First hole band in a continuum model of alternately twisted trilayer MoTe₂ at 3.7°

Take a moiré period of 5.5 nm and a mass of 0.6 mₑ, rounded so that a wave p = (h, j), in reciprocal vectors 60° apart, costs 110|p|² = 110(h² + hj + j²) meV. Summing over g = (1, 0), (−1, 1), (0, −1), and with illustrative couplings, one valley's holes see −10 Σ cos(g·r + 145°) in layer 1, −20 Σ cos(g·r − 145°) in layer 2 and −10 Σ cos(g·r + 145°) in layer 3. Tunnelling out of layer 2 multiplies by −9 Σ exp(iq·r), over q = (−1/3, −1/3), (2/3, −1/3), (−1/3, 2/3). Bloch vector k has p = k + G + K in layers 1 and 3 and k + G − K in layer 2, with K = (1/3, 1/3). G is any reciprocal vector. With bands E₁(k) ≤ E₂(k) ≤ …, bound the first one's width W and the gap Δ = min E₂ − max E₁, and test whether the band is topological.

Bounds not marked as approximate are rounded outwards (lower ones down, upper ones up), scaled squared distances up and margins down. Percentages and bounds on W and Δ come from the printed numbers.

The potential is at least −54.4 and the tunnelling at most 38.2 in norm, so H ≥ 110|p|² − 92.6. Using that on the waves beyond a cutoff, in the Schur complement, gives a lower matrix to set against Ritz's. At Γ and ±K, combine each wave with its turns by 120°, which takes (1, 0) to (−1, 1), and by 240°, weighted by 1, ωᵐ and ω²ᵐ, with ω = exp(2πi/3). H conserves this rotation index m, and the waves with |p|² ≤ 1/3 give these small matrices:

k | m | layer: diagonal entry | size of coupling | lowest level ≤ | with more waves
Γ | 0 | 1: 110/3 − 10 cos 145° ≈ 44.86; 2: 110/3 − 20 cos 145° ≈ 53.05; 3: 110/3 − 10 cos 145° ≈ 44.86 | 18, 18 | 23.2 | [22.6, 22.7]
Γ | 1 | 1: 110/3 − 10 cos 265° ≈ 37.54; 2: 110/3 − 20 cos 265° ≈ 38.41; 3: 110/3 − 10 cos 265° ≈ 37.54 | 9, 9 | 25.3 | [23.0, 23.1]
Γ | 2 | 1: 110/3 − 10 cos 25° ≈ 27.60; 2: 110/3 − 20 cos 25° ≈ 18.54; 3: 110/3 − 10 cos 25° ≈ 27.60 | 9, 9 | 9.6 | [8.1, 8.2]
K | 0 | 1: 110/3 − 10 cos 145° ≈ 44.86; 2: 0; 3: 110/3 − 10 cos 145° ≈ 44.86 | 9√3, 9√3 | −9.0 | [−12.3, −12.2]
K | 1 | 1: 110/3 − 10 cos 25° ≈ 27.604; 3: 110/3 − 10 cos 25° ≈ 27.604 | 0 | 27.7 | [23.5, 23.6]
K | 2 | 1: 110/3 − 10 cos 265° ≈ 37.54; 3: 110/3 − 10 cos 265° ≈ 37.54 | 0 | 37.6 | [32.9, 33.0]
−K | 0 | 1: 0; 2: 110/3 − 20 cos 145° ≈ 53.05; 3: 0 | 9√3, 9√3 | −7.9 | [−8.8, −8.7]
−K | 1 | 2: 110/3 − 20 cos 25° ≈ 18.54 | – | 18.6 | [12.4, 12.5]
−K | 2 | 2: 110/3 − 20 cos 265° ≈ 38.41 | – | 38.5 | [33.2, 33.3]

In the whole zone |k| ≤ 1/√3, and one lower matrix serves for all levels below 25 if the omitted waves lie higher:

waves | omitted waves at least | upper − lower for E₁ and E₂ at the corners
36 | 110(√(13/3) − 1/√3)² − 92.6 ≈ 156 | up to about 0.093
63 | 110(√(19/3) − 1/√3)² − 92.6 ≈ 321 | up to about 0.0041

The rotations and a mirror with complex conjugation leave 1/6 of the zone, a triangle with corners Γ = (0, 0), K′ = (2/3, −1/3) and K = (1/3, 1/3) (K′ is equivalent to −K). Cut it into cells, and let μ ≤ E₁ be the lower matrix's least eigenvalue. For any point c, μ − 110|k − c|² is concave in k, so its least value at the corners bounds the whole cell. With rounded entries, four triangles give E₁ ≥ −15.3:

corners | μ there | c | 110 × squared distance to c | least difference
Γ, (1/3, −1/6), (1/6, 1/6) | 8.1, −2.2, −5.1 | (0.22, 0.05) | 6.9, 3.9, 1.2 | −6.3
(1/6, 1/6), (1/3, −1/6), K | −5.1, −2.2, −12.3 | (0.33, 0.18) | 3.2, 13.1, 2.7 | −15.3
(1/3, −1/6), (1/2, 0), K | −2.2, −7.4, −12.3 | (0.33, 0.18) | 13.1, 3.4, 2.7 | −15.3
(1/3, −1/6), K′, (1/2, 0) | −2.2, −8.8, −7.4 | (0.6, −0.19) | 7.2, 1.7, 3.0 | −10.5

From above, freeze each cell's lowest state at its centre. Its energy is convex in k, so the corners prove E₁ ≤ 12.7:

corners | frozen state's energy there
Γ, (1/6, −1/12), (1/6, 1/6) | 12.7, 7.4, −1.2
(1/6, −1/12), (1/3, −1/6), (1/6, 1/6) | 6.5, 1.9, 0.4
(1/6, 1/6), (1/3, −1/6), K | −4.6, 8.9, −9.7
(1/3, −1/6), K′, K | 1.0, 0.5, 4.6

E₂ is bounded from below like E₁, after adding to the lower matrix a large multiple of the projector on the centre's lowest state, which has rank one. Conversely, E₁ ≤ −12.235 at K, E₁ ≥ 8.154 at Γ and E₂ ≤ −1.393 at K′, so Δ ≤ −9.547 and W ≥ 20.389. The slack is the distance to that, as a share of it. Now bisect the worst cell repeatedly, each half keeping its parent's bound if that is better. Here the corner values and distances aren't rounded.

triangles, at most | min E₁ ≥ | max E₁ ≤ | min E₂ ≥ | W ≤ | slack | time
4 | −15.0 | 12.7 | −1.9 | 27.7 | 36% | 0.2 s
16 | −12.244 | 8.179 | −1.394 | 20.423 | 0.17% | 0.6 s

So 20.389 ≤ W ≤ 20.423 and −9.573 ≤ Δ ≤ −9.547 meV. The bands overlap in energy, so these bounds don't show that band 1 is separate, or decide its Chern number.

As the bias (half of which is added to layer 1, and half taken from the last layer) varies from its 0 meV, these are the lowest state's m and the least margin by which it lies below the next:

bias | Γ | K | −K
0 | 2, by 14 | 0, by 35 | 0, by 7.3
5 | 2, by 14 | 0, by 34 | 0, by 8.7
15 | 2, by 13 | 0, by 29 | 0, by 15
40 | 2, by 11 | 0, by 18 | 0, by 36
80 | 2, by 10 | 0, by 2.3 | 0, by 55